Boundary terms in a cluster bound for the t–J model on a chain with triangles and five sites per cell at n = 4/5

Spin-½ electrons move on an infinite one-dimensional lattice with sites A, B, C, D and E in each cell, and the operators c are projected so that no site is doubly occupied. Each cell's bonds, with the far end's cell offset in brackets, are of three types:
  α: A–B, B–C, A–B(1), C–B(1)
  β: A–C
  γ: A–D, C–E
Coordination numbers are 4 for A, B and C, and 1 for D and E.

  H = Σ_bonds [−t T_ij + J(S_i·S_j − (1/4) n_i n_j)],

with T_ij = Σ_σ (c†_iσ c_jσ + h.c.), n_i = n_i↑ + n_i↓ and S_i the spin at i. Here t = −1 and J = 1. There are n = 4/5 electrons per site, or 4 per cell, and e is the ground-state energy per site.

Take the cluster A0 B0 C0 D0 A1 B1 C1 B2, with sites numbered 1 to 8 in that order. Sites are named by position, so B1 is site B of cell 1. Which equalities between the means of equivalent operators raise its lower bound on e most, once the weights of H's own terms are optimized?

Bounds are rounded outwards (lower ones down, upper ones up). Gaps and percentages come from the printed numbers.

Averaging a ground state over the lattice's symmetries keeps its energy and gives equivalent terms equal means. The equivalent sites are A ~ C and D ~ E. So if a cluster operator h has the same total coefficient, for each type of term, as one cell of H − μ Σ n_i, then 5e − 4μ = ⟨h⟩, which is at least the lowest level λ of h over all sectors of particle number and Sᶻ. Each bound has its own best μ, and a cluster's means refer to a mixture of the lowest states of h with the right density. The cluster has the bonds α 12 16 23 36 56 58 67 78, β 13 57, γ 14. Equal weights give
  h = 0.5(T_12 + T_13 + T_16 + T_23 + T_36 + T_56 + T_57 + T_58 + T_67 + T_78) + 2 T_14 + 0.5(S_1·S_2 + S_1·S_3 + S_1·S_6 + S_2·S_3 + S_3·S_6 + S_5·S_6 + S_5·S_7 + S_5·S_8 + S_6·S_7 + S_7·S_8) − 0.125(n_1 n_2 + n_1 n_3 + n_1 n_6 + n_2 n_3 + n_3 n_6 + n_5 n_6 + n_5 n_7 + n_5 n_8 + n_6 n_7 + n_7 n_8) + 2 S_1·S_4 − 0.5 n_1 n_4 − μ[0.5(n_1 + n_3 + n_5 + n_7) + (1/3)(n_2 + n_6 + n_8) + 2 n_4],
and e ≥ −0.98595 at μ ≈ 0.19. The largest sector has 560 states. Some of the means that should agree are (uncertified)
  T_12 −0.514, T_16 −0.089, T_23 −0.573, T_36 −0.298, T_56 −0.484, T_58 −0.003, T_67 −0.484, T_78 −0.003;
  S_1·S_2 −0.078, S_1·S_6 −0.020, S_2·S_3 −0.010, S_3·S_6 −0.354, S_5·S_6 −0.047, S_5·S_8 −0.419, S_6·S_7 −0.047, S_7·S_8 −0.419;
  n_1 n_2 0.382, n_1 n_6 0.605, n_2 n_3 0.320, n_3 n_6 0.528, n_5 n_6 0.426, n_5 n_8 0.684, n_6 n_7 0.426, n_7 n_8 0.684;
  T_13 −0.276, T_57 −0.630;
  S_1·S_3 −0.004, S_5·S_7 0.093;
  n_1 n_3 0.584, n_5 n_7 0.370;
  n_1 0.833, n_3 0.745, n_5 0.685, n_7 0.685;
  n_2 0.542, n_6 0.734, n_8 0.999.
The optimized weights, at μ = 0.25, round to
  h = 0.81 T_12 + 1.08 T_16 + 0.37 T_23 + 0.54 T_36 + 0.87(T_56 + T_67)/2 + 0.33(T_58 + T_78)/2 + 0.83 T_13 + 0.17 T_57 + 2 T_14 + 1.16 S_1·S_2 + 1.42 S_1·S_6 + 0.33 S_2·S_3 + 0.42 S_3·S_6 + 0.55(S_5·S_6 + S_6·S_7)/2 + 0.12(S_5·S_8 + S_7·S_8)/2 + 0.83 S_1·S_3 + 0.17 S_5·S_7 + 2 S_1·S_4 − 0.37 n_1 n_2 + 0.26 n_1 n_6 − 0.13 n_2 n_3 − 0.02 n_3 n_6 − 0.24(n_5 n_6 + n_6 n_7)/2 − 0.5(n_5 n_8 + n_7 n_8)/2 − 0.19 n_1 n_3 − 0.06 n_5 n_7 − 0.5 n_1 n_4 − 0.53 n_1 − 0.24 n_3 + 0.27(n_5 + n_7)/2 + 0.14 n_2 − 0.71 n_6 + 0.32 n_8 − 0.5 n_4.
With 0, 1, 2, … electrons the lowest levels are about 0.00, −2.98, −4.56, −5.26, −5.59, −5.724, −5.731, −5.734, −5.35. The proved minimum gives e ≥ [−5.73418 + 0.25 × 4]/5 ≥ −0.94684. A separate certificate, not shown, has less rounded coefficients, and its own minimum over all particle numbers gives −0.94477.

Upper bounds come from trial states. Uncorrelated sites, filled at random, have energy −0.224. A Fermi sea with one fixed spin direction on each site (hardly any net spin, densities that differ by up to 0.59 on equivalent sites) gives e ≤ −0.65188. Matrix-product states of bond dimension 16, 40 and 100 give e ≤ −0.89115, −0.90266 and −0.90334. A gap is the distance from a lower bound to −0.90334, relative to the energy −0.224 + 0.90334 = 0.67934 gained over the uncorrelated sites.

If operators F and G are equivalent in the lattice, a multiple of F − G may be added to h, and the best one forces ⟨F⟩ = ⟨G⟩. We write S_ij = ½ c†_i σ c_j + h.c. (σ being the Pauli matrices). For the five types of operator whose means disagree most, among simple ones on up to three orbitals, imposing just the most violated relation gives
  S_1·S_7 − S_3·S_5, with mean 0.110: e ≥ −0.94405;
  S_1·S_5 − S_3·S_7, with mean 0.110: e ≥ −0.94405;
  T_35 − T_17, with mean 0.107: e ≥ −0.94399;
  T_37 − T_15, with mean 0.107: e ≥ −0.94399;
  n_7 T_35 − n_5 T_17, with mean 0.105: e ≥ −0.94378.
Each step below makes such trials and keeps the best, reoptimizing all coefficients. An arrow is a translation, and ~ another symmetry.
step | F | G | their sites | ⟨F⟩, ⟨G⟩ before | both after | lower bound | its rise as a share of the starting gap
1 | n_7 T_35 | n_5 T_17 | C1 C0 A1 ~ A1 A0 C1 | 0.099, −0.006 | 0.015 | −0.94378 | 2.4%
2 | S_1·S_5 | S_3·S_7 | A0 A1 ~ C0 C1 | 0.010, −0.140 | −0.006 | −0.94255 | 3.0%
3 | n_5 T_68 | n_3 T_26 | A1 B1 B2 ~ C0 B0 B1 | 0.200, 0.059 | 0.133 | −0.94159 | 2.3%
4 | n_5 T_27 | n_1 T_38 | A1 B0 C1 ~ A0 C0 B2 | 0.043, −0.060 | −0.015 | −0.94128 | 0.7%
5 | S_1·S_7 | S_3·S_5 | A0 C1 ~ C0 A1 | 0.002, −0.066 | −0.005 | −0.94079 | 1.2%
6 | n_1 T_24 | n_1 T_46 | A0 B0 D0 ~ A0 D0 B1 | 0.219, 0.148 | 0.184 | −0.93996 | 2.0%
7 | n_5 T_37 | n_7 T_15 | A1 C0 C1 ~ C1 A0 A1 | 0.096, 0.018 | 0.038 | −0.93919 | 1.9%
8 | n_8 T_25 | n_2 T_18 | B2 B0 A1 ~ B0 A0 B2 | 0.076, 0.002 | 0.017 | −0.93899 | 0.5%
9 | S_3·S_67 | S_1·S_56 | C0 B1 C1 ~ A0 A1 B1 | 0.073, 0.045 | 0.052 | −0.93843 | 1.4%
10 | S_6·S_27 | S_6·S_18 | B1 B0 C1 ~ B1 A0 B2 | 0.060, 0.024 | 0.035 | −0.93793 | 1.2%
11 | S_8·S_67 | S_2·S_16 | B2 B1 C1 ~ B0 A0 B1 | 0.108, 0.069 | 0.079 | −0.93759 | 0.8%
12 | n_5 S_6·S_8 | n_1 S_2·S_6 | A1 B1 B2 → A0 B0 B1 | −0.020, −0.054 | −0.041 | −0.93723 | 0.9%
13 | S_7·S_56 | S_7·S_58 | C1 A1 B1 ~ C1 A1 B2 | −0.014, −0.060 | −0.029 | −0.93688 | 0.8%
14 | S_5·S_67 | S_5·S_78 | A1 B1 C1 ~ A1 C1 B2 | −0.015, −0.057 | −0.027 | −0.93666 | 0.5%
15 | S_1·S_58 | S_7·S_23 | A0 A1 B2 ~ C1 B0 C0 | −0.008, −0.041 | −0.013 | −0.93617 | 1.2%

Optimizing the weights of H's terms imposes 29 relations and gives −0.94477. Whole families add to that:
family | more relations | lower bound | share of that gap closed
+ T_ij | 7 | −0.94063 | 10%
+ S_i·S_j | 7 | −0.94141 | 8.1%
+ n_k n_i n_j | 26 | −0.94419 | 1.4%
+ n_i n_j | 7 | −0.94427 | 1.2%
+ the families on up to two orbitals together | 21 | −0.93835 | 15%
The single families' largest mismatches at the optimized weights are T_37 0.101 against T_15 −0.006; S_1·S_5 0.010 against S_3·S_7 −0.100; n_2 n_5 n_6 0.393 against n_1 n_6 n_8 0.380; n_3 n_8 0.585 against n_1 n_8 0.572.

Result: −0.93617 ≤ e ≤ −0.90334, a gap of 4.8%. The lower bound comes from step 15, by a separate certificate that is not shown. The best mean-field energy found, −0.65188, is too high by 0.25146 to 0.28429.